The vertical singlet–triplet gap of 1,2,5-thiadiazole, by partitioning

1,2,5-Thiadiazole, C₂H₂N₂S, is the planar ring S–N–CH–CH–N, numbered 1 to 5 in that order. The ring atoms lie on a circle in the yz plane, with z pointing from its centre to S1 and numbers increasing from +z towards +y, and outside bonds are radial. Its bonds, and their symmetric copies, are S1–N2 = 1.66, N2–C3 = 1.31, C3–C4 = 1.44 and C–H = 1.09 Å. Ĥ is the Coulomb Hamiltonian of 6 π electrons (38 more are frozen) in 5 orbitals: π₁² π₂² π₃² of Hartree–Fock (RHF) in cc-pVDZ, and the 2 virtual π combinations closest to the STO-3G space. Its rounded integrals define a finite-basis problem, not the continuum one. Energies are in mEh, with totals counted from E(RHF) = −583.302 Eh. The Fock levels are π₁ −596 (26% on S1), π₂ −428 (38% each on N2 and N5), π₃ −369 (59% on S1), π₄ 160 (29% each on N2 and N5) and π₅ 312 (38% each on C3 and C4). Percentages are uncertified weights of orbitals on atoms and, below, of vectors in excitations i → a of the RHF determinant (only the largest are listed). The active orbitals are then relaxed to minimize the mean energy of the two states below (CASSCF), and keep their names.

Bound G = E(triplet) − E(singlet) between the lowest states of each spin in these orbitals (labels in C₂v), from growing sets of perturbatively selected configurations. Bounds are rounded outwards. Widths are taken from the printed bounds; other table entries, intermediate steps and diagnostics use unrounded values.

As an exception, the bounds on G come from the printed bounds on the two energies. The Ritz bound U is rounded up.

Each set starts from the heaviest configuration in its spin's lowest state, as found by an untimed diagonalization. The kept configurations give a Ritz bound U, with residual r. Replacing Ĥ's block among the others by anything smaller gives a lower bound, as a small Schur complement. Two choices are a flat floor q, and a scaled diagonal U + κ(D − U), with D each configuration's mean energy. The best q and κ are found from that whole block, and proved by Cholesky factorizations. For small r, the scaled bound is usually about U − e₂/κ, where e₂ = Σr²/(D − U) is the second-order correction.

The singlet (28 ¹A₁ states) starts from RHF's occupations. Its largest second-order terms are 17.2 (π₂² → π₄²), 10.2 (π₁ π₂ → π₄ π₅) and 8.33 (π₂ π₃ → π₄ π₅). With a residual norm of 206.85 and q = 175, the flat bound is 89.27 − √(85.73² + 206.85²) ≈ −134.7.
kept | ms | U | ‖r‖ | q | flat bound | e₂ | κ | scaled bound | state that limits κ
1 | 2 | 3.6 | 207 | 175 | −134.7 | 56.3 | 0.34 | −109.9 | 27% π₃ → π₄
2 | 1 | −13.1 | 189 | 181 | −131.4 | 40.9 | 0.39 | −98.2 | 42% π₃ → π₄
4 | 1 | −27.9 | 161 | 189 | −122.0 | 29.5 | 0.45 | −87.5 | 49% π₃ → π₄
6 | 1 | −37.5 | 138 | 220 | −111.4 | 19.5 | 0.55 | −74.9 | 50% π₃ → π₄
9 | 1 | −46.6 | 106 | 230 | −92.9 | 9.82 | 0.61 | −64.3 | 63% π₃ → π₄
13 | 2 | −54.9 | 57.4 | 260 | −67.3 | 2.45 | 0.68 | −58.9 | 53% π₃ → π₄
With 9 kept, the scaled bound is 6.3 under the uncertified −57.956, and the flat one 35. Plain U − e₂ is no bound: with 1 kept it gives −52.7, above that −57.956.

The triplet (24 ³B₂ states) starts from π₂ → π₄. Its largest second-order terms are 23.2 (π₁ → π₅), 11.0 (π₁ π₂ → π₄²) and 10.0 (π₂² → π₄ π₅). With a residual norm of 183.36 and q = 230, the flat bound is 200.32 − √(29.68² + 183.36²) ≈ 14.5.
kept | ms | U | ‖r‖ | q | flat bound | e₂ | κ | scaled bound | state that limits κ
1 | 1 | 170.7 | 183 | 230 | 14.5 | 70.5 | 0.19 | 31.0 | 45% π₃ → π₅
2 | 1 | 148.8 | 161 | 257 | 32.6 | 45.1 | 0.34 | 63.2 | 45% π₃ → π₅
3 | 1 | 136.9 | 155 | 366 | 58.4 | 31.3 | 0.46 | 78.5 | 22% π₂ π₃ → π₄²
5 | 1 | 124.8 | 136 | 380 | 64.0 | 22.2 | 0.52 | 84.8 | 30% π₂ π₃ → π₄²
10 | 1 | 111.8 | 108 | 398 | 69.4 | 12.3 | 0.63 | 91.4 | 47% π₂ π₃ → π₄²
11 | 1 | 106.8 | 82.5 | 403 | 82.7 | 7.14 | 0.65 | 95.2 | 45% π₂ π₃ → π₄²
With 10 kept, the scaled bound is 6.2 under the uncertified 97.618, and the flat one 28. Plain U − e₂ is no bound: with 1 kept it gives 100.2, above that 97.618. Ignoring the signs outside the kept 10, as Gershgorin's discs do, would cut κ from 0.63 to 0.38.

Factorizations show that no other symmetry of either spin in this space falls below its bound. Row by row, with the better lower bound, G lies in [27.4, 280.6], [76.3, 247.0], [106.4, 224.4], [122.3, 199.7], [138.0, 176.1] and [150.1, 165.7]. The last is [4.08, 4.51] eV, with a width of 10% of the uncertified |G| = 155.6 mEh. In this space the singlet is lower, as row 1 is the first to show.